Casimir bounds for Fe₁₆ as a 16-site fragment of the honeycomb lattice

All 16 sites are Fe³⁺ (s = 5/2). H = Σ J Sᵢ·Sⱼ over 15 bonds (model values, cm⁻¹):
J = 20 on 1–4, 2–3, 2–5, 3–6, 4–9, 6–7, 7–10, 8–9, 8–11, 10–11, 10–12, 12–13, 13–14, 14–15, 15–16
Bound E₀, the lowest of its 2.8×10¹² energies, by splitting H into solvable pieces.

Bounds are rounded outwards (lower ones down, upper ones up). Gaps, the slack and its shares come from the printed numbers.

If H is a sum of pieces, E₀ is at least the sum of their lowest eigenvalues. S(A) sums the spins on the sites A, so S(A)² = Σ s(s+1) + 2Σ Sᵢ·Sⱼ. Two such spins of sizes a and b, coupled to c (written a ⊗ b → c), have S(A)·S(B) = [c(c+1) − a(a+1) − b(b+1)]/2. Images are under the 6 symmetries generated by (2 15)(3 14)(5 16)(6 13)(7 12) and (1 5)(2 4)(3 9)(6 8)(7 11).

Minimizing each bond, E₀ ≥ −15×20×(5/2)×(5/2 + 1) = −2625. That would need S₁₀·S(7,11,12) = −3×8.75 = −26.25, below its minimum −21.25.

A star is a site with some of its neighbours. A linear program shares the couplings among stars:
  20 S₁₀·S(7,11,12) ≥ −20×(5/2)×(15/2 + 1) = −425
  20 S₂·S(3,5) ≥ −20×(5/2)×(5 + 1) = −300; likewise S₄·S(1,9) and S₁₅·S(14,16)
  20 S₆·S(3,7) ≥ −20×(5/2)×(5 + 1) = −300; likewise S₈·S(9,11) and S₁₃·S(12,14)
So E₀ ≥ −425 − 3×300 − 3×300 = −2225.

Any state's mean energy bounds E₀ from above. A collinear state with 2, 4, 6, 8, 10, 13, 15 down satisfies every bond and gives −15×125 = −1875. In a coupled state Sᵢ acts as gᵢS(A) (projection theorem), with g = 1 at first. Joining A to B adds the energy K times the product S(A)·S(B), where K = Σ J gᵢgⱼ over the bonds between them:
  Align S(1,9) to 5: g = 1/2.
  Align S(3,5) to 5: g = 1/2.
  Align S(14,16) to 5: g = 1/2.
  S(14,16) with S₁₅, 5 ⊗ 5/2 → 5/2: product (8.75 − 30 − 8.75)/2 = −15, K = 2×20×(1/2) = 20, energy −300; g scales by (30 − 15)/8.75 = 12/7 and −5/7.
  S₁₂ with S(14,15,16), 5/2 ⊗ 5/2 → 5: product (30 − 8.75 − 8.75)/2 = 6.25, K = 0, energy 0; g scales by 1/2 and 1/2.
  S₂ with S(3,5), 5/2 ⊗ 5 → 5/2: product (8.75 − 8.75 − 30)/2 = −15, K = 2×20×(1/2) = 20, energy −300; g scales by (8.75 − 15)/8.75 = −5/7 and 12/7.
  S(2,3,5) with S₇, 5/2 ⊗ 5/2 → 5: product (30 − 8.75 − 8.75)/2 = 6.25, K = 0, energy 0; g scales by 1/2 and 1/2.
  S(1,9) with S₄, 5 ⊗ 5/2 → 5/2: product (8.75 − 30 − 8.75)/2 = −15, K = 2×20×(1/2) = 20, energy −300; g scales by (30 − 15)/8.75 = 12/7 and −5/7.
  S(12,14,15,16) with S₁₃, 5 ⊗ 5/2 → 5/2: product (8.75 − 30 − 8.75)/2 = −15, K = 20×(1/2) + 20×(3/7) = 130/7, energy −1950/7; g scales by (30 − 15)/8.75 = 12/7 and −5/7.
  S(2,3,5,7) with S₆, 5 ⊗ 5/2 → 5/2: product (8.75 − 30 − 8.75)/2 = −15, K = 20×(3/7) + 20×(1/2) = 130/7, energy −1950/7; g scales by (30 − 15)/8.75 = 12/7 and −5/7.
  S(2,3,5,6,7) with S(12…16), 5/2 ⊗ 5/2 → 5: product (30 − 8.75 − 8.75)/2 = 6.25, K = 0, energy 0; g scales by 1/2 and 1/2.
  S(1,4,9) with S₁₁, 5/2 ⊗ 5/2 → 5: product (30 − 8.75 − 8.75)/2 = 6.25, K = 0, energy 0; g scales by 1/2 and 1/2.
  S(1,4,9,11) with S₈, 5 ⊗ 5/2 → 5/2: product (8.75 − 30 − 8.75)/2 = −15, K = 20×(3/7) + 20×(1/2) = 130/7, energy −1950/7; g scales by (30 − 15)/8.75 = 12/7 and −5/7.
  S(1,4,8,9,11) with S(2,3,5,6,7,12…16), 5/2 ⊗ 5 → 15/2: product (63.75 − 8.75 − 30)/2 = 12.5, K = 0, energy 0; g scales by (8.75 + 12.5)/63.75 = 1/3 and 2/3.
  S(1…9,11…16) with S₁₀, 15/2 ⊗ 5/2 → 5: product (30 − 63.75 − 8.75)/2 = −21.25, K = 3×20×(2/7) = 120/7, energy −2550/7.
So E₀ ≤ −3×300 − 3×1950/7 − 2550/7 = −2100, with S = 5.

method | certified E₀ | relative gap to −2160.5
15 bonds | ≥ −2625.0 | 21%
+ 16 stars | ≥ −2225.0 | 3.0%
+ mixtures of S(A)², S(B)², S(A)·S(B) on pairs, ≤ 6 connected sites, stars or bicliques (0.3 s) | ≥ −2225.0 | 3.0%
SDP, ⟨O†O⟩ ≥ 0 for O linear in the spins (30 moments, <0.1 s) | ≥ −2625.1 | 22%
SDP, O quadratic (1370 moments, 3 s) | ≥ −2166.8 | 0.29%
collinear | ≤ −1875.0 | 13%
coupled | ≤ −2100.0 | 2.8%
matrix-product state (80 multiplets kept, S = 5, 8 s) | ≤ −2160.5 | 0

Uncertified ⟨Sᵢ·Sⱼ⟩, averaged over images, in the matrix-product state (coupled state in brackets): −7.73 (−7.50) on 1–4, −7.03 (−7.50) on 2–3, −7.22 (−6.43) on 3–6, −7.22 (−7.50) on 6–7, −6.81 (−6.07) on 7–10. The last split's slack, −2160.5 + 2225 = 64.5, divides among its pieces by how far their means in that state (from unrounded correlations) exceed their minima:
piece | mean | minimum | share with images
20 S₆·S(3,7) | −288.8 | −300 | 52%
20 S₁₀·S(7,11,12) | −408.8 | −425 | 25%
20 S₂·S(3,5) | −295.1 | −300 | 23%